Handy–Bessis bounds for the potential −12x⁶ + 15x⁴ on −1 < x < 1

A particle is held in −1 < x < 1 by hard walls, where ψ = 0. It has H = p² + V, with V = −12x⁶ + 15x⁴ and ħ = 2m = 1. V has a local minimum of 0 at x = 0; local maxima of 3.47 at x ≈ ±0.913. Bound the lowest level, E₀.

Bounds, including derived ones, are rounded outwards (lower ones down, upper ones up). Widths and widening factors come from the printed numbers.

The lowest state has no node, so μₜ = ∫xᵗψ dx are the moments of a positive measure. For a test function h, (H − E)h = R with
  R = −h″ + (−12x⁶ + 15x⁴ − E)h.
At E = E₀, ∫Rψ dx = −σh(−1) − σh(1), where σ = |ψ′| at x = 1. Taking h = xᵗ for even t gives
  −12μₜ₊₆ + 15μₜ₊₄ − Eμₜ − t(t − 1)μₜ₋₂ + 2σ = 0
With μ₀ = 1, in terms of E, μ₂, μ₄ and μ₆,
  σ = 0.5E − 7.5μ₄ + 6μ₆
  μ₈ = (−2 + E − Eμ₂ − 15μ₄ + 27μ₆)/12
  μ₁₀ = (−10 + 9E − 48μ₂ − 5Eμ₂ − 135μ₄ − 4Eμ₄ + 183μ₆)/48
  μ₁₂ = (−50 + 61E − 240μ₂ − 25Eμ₂ − 1395μ₄ − 20Eμ₄ + 1107μ₆ − 16Eμ₆)/192
  μ₁₄ = (−750 + 1139E − 16E² − 3600μ₂ − 375Eμ₂ + 16E²μ₂ − 23805μ₄ − 60Eμ₄ + 8157μ₆ − 672Eμ₆)/2304

Their Hankel matrix must be positive, also when weighted by 1 − x². For instance,
  μ₄μ₈ − μ₆² = (−2μ₄ + Eμ₄ − Eμ₂μ₄ − 15μ₄² + 27μ₄μ₆ − 12μ₆²)/12 ≥ 0
  μ₆μ₁₀ − μ₈² = (−4 + 4E − E² − 4Eμ₂ + 2E²μ₂ − 60μ₄ + 30Eμ₄ + 78μ₆ − 27Eμ₆ − E²μ₂² − 30Eμ₂μ₄ − 144μ₂μ₆ + 39Eμ₂μ₆ − 225μ₄² + 405μ₄μ₆ − 12Eμ₄μ₆ − 180μ₆²)/144 ≥ 0
Where that fails, some h has R > 0 and is not negative at a wall, which the integral above forbids at E₀. At E = 1.6,
  h = −x² + 1.1
  h″ = −2
  R = 12x⁸ − 28.2x⁶ + 16.5x⁴ + 1.6x² + 0.24
R is positive for −1 < x < 1, with minimum 0.24 at x = 0. As h > 0 too, the local energy E + R/h exceeds E, and E₀ > 1.6 (Barta).
At E = 2.7,
  h = −x⁶ + 4x⁴ − 9.7x² + 6.71
  h″ = −30x⁴ + 48x² − 19.4
  R = 12x¹² − 63x¹⁰ + 176.4x⁸ − 223.32x⁶ + 119.85x⁴ − 21.81x² + 1.283
R is positive for −1 < x < 1, with minimum 0.029 at x ≈ ±0.368. Also h > 0, so E₀ > 2.7.
At E = 3.1,
  h = −x⁴ + 3x² − 1.98
  h″ = −12x² + 6
  R = 12x¹⁰ − 51x⁸ + 68.76x⁶ − 26.6x⁴ + 2.7x² + 0.138
R is positive for −1 < x < 1, with minimum 0.025 at x ≈ ±0.535. Here h(1) = 0.02, and h changes sign at x ≈ ±0.990. Kept only where h < 0, so that hR < 0, the test function is a trial state of energy below E, so E₀ < 3.1.
The table has the best bounds found as more moments are used, each with an exactly checked h. Diagonalization guides the search for E. The interval's width is relative to the first excitation energy, E₁ − E₀ ≈ 8.03.

moments up to | largest parity block | E₀ | width | seconds
x⁶ | 2 | ≥ −0.1 | — | 0.09
x⁸ | 3 | ≥ 1.9 | — | 0.03
x¹⁰ | 3 | [2.39, 3.03] | 0.080 | 0.06
x¹² | 4 | [2.72, 2.96] | 0.030 | 0.05
x¹⁴ | 4 | [2.805, 2.92] | 0.014 | 0.05
x¹⁶ | 5 | [2.841, 2.8531] | 0.0015 | 0.06
x²⁰ | 6 | [2.84815, 2.84835] | 2.5×10⁻⁵ | 0.07
x²⁴ | 7 | [2.8482400, 2.8482444] | 5.5×10⁻⁷ | 0.09
x²⁸ | 8 | [2.84824191, 2.84824196] | 6.2×10⁻⁹ | 0.1

With moments up to x¹⁰: leaving out the matrix weighted by 1 − x² widens the interval to [1.9, 3.03], by a factor of 1.8.

Let E* be the lowest level for odd states. With test functions x h,
  R = −h″ − 2x⁻¹h′ + (−12x⁶ + 15x⁴ − E)h
  −12μₜ₊₆ + 15μₜ₊₄ − Eμₜ − t(t + 1)μₜ₋₂ + 2σ = 0
  σ = 0.5E − 7.5μ₄ + 6μ₆
  μ₈ = (−6 + E − Eμ₂ − 15μ₄ + 27μ₆)/12
  μ₁₀ = (−30 + 9E − 80μ₂ − 5Eμ₂ − 135μ₄ − 4Eμ₄ + 183μ₆)/48
At E = 10.77,
  h = −x⁶ + 3.9x⁴ − 6.44x² + 3.542
  h′ = −6x⁵ + 15.6x³ − 12.88x
  h″ = −30x⁴ + 46.8x² − 12.88
  R = 12x¹² − 61.8x¹⁰ + 135.78x⁸ − 128.334x⁶ + 53.127x⁴ − 8.6412x² + 0.49266
R is positive for −1 < x < 1, with minimum 0.021 at x ≈ ±0.371. Also h > 0, so E* > 10.77.
At E = 11.1,
  h = x⁶ − 4.2x⁴ + 6.98x² − 3.777
  h′ = 6x⁵ − 16.8x³ + 13.96x
  h″ = 30x⁴ − 50.4x² + 13.96
  R = −12x¹² + 65.4x¹⁰ − 146.76x⁸ + 138.924x⁶ − 52.035x⁴ + 6.522x² + 0.0447
R is positive for −1 < x < 1, with minimum 0.023 at x ≈ ±0.572. Here h(1) = 0.003, and h changes sign just inside the walls, so E* < 11.1.
Moments up to x²⁸ put E* in [10.87915138, 10.87915142], and E* − E₀ in [8.03090942, 8.03090951].